Six protons and seven neutrons in the 0f7/2 shell with a delta force: bounds on the lowest I = 9/2, T = 1/2 level

Six protons and seven neutrons occupy one j = 7/2 orbit, a finite basis of 16 states, as in the simplest model of ⁵³Fe on a ⁴⁰Ca core. In MeV,
H = −2 n₀ − 1.57 n₁ − 0.48 n₂ − 0.74 n₃ − 0.23 n₄ − 0.7 n₅ − 0.12 n₆ − 1.22 n₇,
where n_J counts the pairs of angular momentum J = 0, …, 7 (isospin 1 for even J, 0 for odd). The pair energies are those of an attractive contact force whose spin-triplet strength is 1.5 times its singlet strength, scaled and rounded. Bound E, the lowest of the two levels with total spin I = 9/2 and isospin T = 1/2.

Bounds are rounded outwards (lower ones down, upper ones up). Gaps and percentages come from the printed numbers.

⟨H⟩ depends only on the mean n_J ≥ 0, so minimizing it under any conditions that every state obeys bounds E from below. There are 13·12/2 = 78 pairs, so E ≥ 78·(−2) = −156. Written as a sum over pairs, T² fixes Y = n₀ + n₂ + n₄ + n₆ at T(T + 1)/2 + 3·13·11/8 = 54. Likewise I² fixes X = 2 n₁ + 6 n₂ + 12 n₃ + 20 n₄ + 30 n₅ + 42 n₆ + 56 n₇ at I(I + 1) + 13·11·j(j + 1) = 99/4 + 9009/4 = 2277. These sum rules give −95.518, at n₀ = 445/14, n₆ = 311/14 and n₇ = 24.

The square of the rank-k multipole operator (k = 2, …, 7) can't be negative. Recoupled into pairs, it is G_k = 13 + 2 Σ R_k(J) n_J ≥ 0, with R_k(J) = −8(−1)^J{7/2 7/2 J; 7/2 7/2 k} (a 6j symbol). The isovector one (k ≥ 1) is G′_k = 39 + 2 (Σ_(J even) − 3 Σ_(J odd)) R_k(J) n_J ≥ 0. The three holes form pairs too. In a channel of w = 2J + 1 (singlet) or 3(2J + 1) (triplet) states, reordering the operators counts h_J = n_J + w(1 − 2·13/16) ≥ 0 of them, so n₀ ≥ 15/8, n₁ ≥ 15/8, n₂ ≥ 75/8, n₃ ≥ 35/8, n₄ ≥ 135/8, n₅ ≥ 55/8, n₆ ≥ 195/8 and n₇ ≥ 75/8. The SO(5) quasi-spin Casimir gives n₀ = [(13 − v)(9 − v)/4 + t(t + 1) − 3/4]/8 at seniority v and reduced isospin t. State counting allows (v, t) = (3, 1/2), so n₀ = 15/8.

Of these 22 inequalities the minimum violates 14. Each step imposes the violated one that raises the bound most. Only the closest runners-up are named, and bounds come from the unrounded minima.
1. Imposing n₀ ≤ 15/8 gives E ≥ −51.848, at n₀ = 15/8, n₂ ≈ 34.90, n₆ = 827/48 and n₇ = 24. In its place, G′₃ (which was −78) would give −69.651, G₇ (which was −51) would give −70.100 and G₅ (which was −55) would give −70.787.
2. Imposing n₅ ≥ 55/8 gives E ≥ −46.485, at n₀ = 15/8, n₂ ≈ 29.93, n₅ = 55/8, n₆ = 799/36 and n₇ = 137/8. In its place, n₃ ≥ 35/8 would give −47.823, G₆ (which was −7.3) would give −48.078 and n₄ ≥ 135/8 would give −49.992.
3. Imposing n₃ ≥ 35/8 gives E ≥ −42.460, at n₀ = 15/8, n₂ = 295/12, n₃ = 35/8, n₅ = 55/8, n₆ = 661/24 and n₇ = 51/4. In its place, G′₄ (which was −18) would give −44.300.
4. Imposing n₄ ≥ 135/8 gives E ≥ −40.604, at n₀ = 15/8, n₂ = 685/48, n₃ = 35/8, n₄ = 135/8, n₅ = 55/8, n₆ ≈ 20.98 and n₇ = 51/4. In its place, G₄ (which was −14) would give −40.741.
5. Imposing n₆ ≥ 195/8 gives E ≥ −40.174, at n₀ = 15/8, n₁ = 163/72, n₂ = 87/8, n₃ = 35/8, n₄ = 135/8, n₅ = 55/8, n₆ = 195/8 and n₇ = 755/72. In its place, G′₁ (which was −27) would give −40.224.
Now all 22 hold. The linear program's multipliers give a certificate, in which no term after the first is negative in this sector. Using Σ n_J = 78,
H = −5785/144 + (1333/900) (15/8 − n₀) + (1859/2700) h₅ + (1033/1350) h₃ + (43/270) h₄ + (19/150) h₆ + (2873/2700) (Y − 54) + (7/1080) (X − 2277) ≥ −5785/144.
Leaving out one group at a time, the linear program falls to −42.396 without seniority and to −41.503 without the hole pairs, and can spare the G′_k, the even-rank G_k or the odd-rank G_k.

Trial states in this sector bound E from above. One of greatest G₂, with n_J ≈ 1.88, 2.16, 10.60, 4.60, 17.14, 6.88, 24.39, 10.37, gives E ≤ −39.959. The best I = 9/2, T = 1/2 vector in 12 determinants (10 ms), with n_J ≈ 1.88, 2.43, 10.28, 4.44, 17.29, 6.90, 24.56, 10.24, gives E ≤ −40.024. The best vector's excess of 0.150 MeV over −40.174 comes from the certificate's terms (multiplier times value in the unrounded state), led by (43/270)·0.413 for h₄ (44%), (1033/1350)·0.0606 for h₃ (31%), (19/150)·0.181 for h₆ (15%) and (1859/2700)·0.0208 for h₅ (10%).

For O of the form a†a†a† (T1) or a†a†a (T2), the three-body terms of O†O + OO† ≥ 0 cancel, which leaves 37 matrix conditions on the n_J, of size ≤ 8. Step 5 satisfies them all, so they gain nothing.
conditions | E ≥ | gap | time
sum rules | −95.518 | 2952% | <1 ms
linear program | −40.174 | 8.0% | 2 ms
+ T1 | −40.174 | 8.0% | 10 ms
+ T2 | −40.174 | 8.0% | 30 ms
Gaps to the upper bound are shares of the 1.88 MeV spread of the pair energies. So −40.174 ≤ E ≤ −40.024 MeV.

Nearby spins have these numbers of levels, two lower bounds and upper bound.
I | levels | linear program | + T1, T2 | E ≤
1/2 | 1 | −40.33 | −40.33 | −38.94
3/2 | 1 | −40.31 | −40.31 | −39.19
5/2 | 2 | −40.28 | −40.28 | −39.80
7/2 | 3 | −41.90 | −41.90 | −41.48
9/2 | 2 | −40.18 | −40.18 | −40.02
11/2 | 2 | −40.11 | −40.11 | −39.62
13/2 | 2 | −40.01 | −39.99 | −39.38
15/2 | 1 | −39.86 | −39.85 | −39.41
The lowest T = 1/2 level lies at or below −41.48. Run on all 10 possible spins, listed or not, the linear program proves that it has I = 7/2, the least bound among the rest being −40.33 at I = 1/2.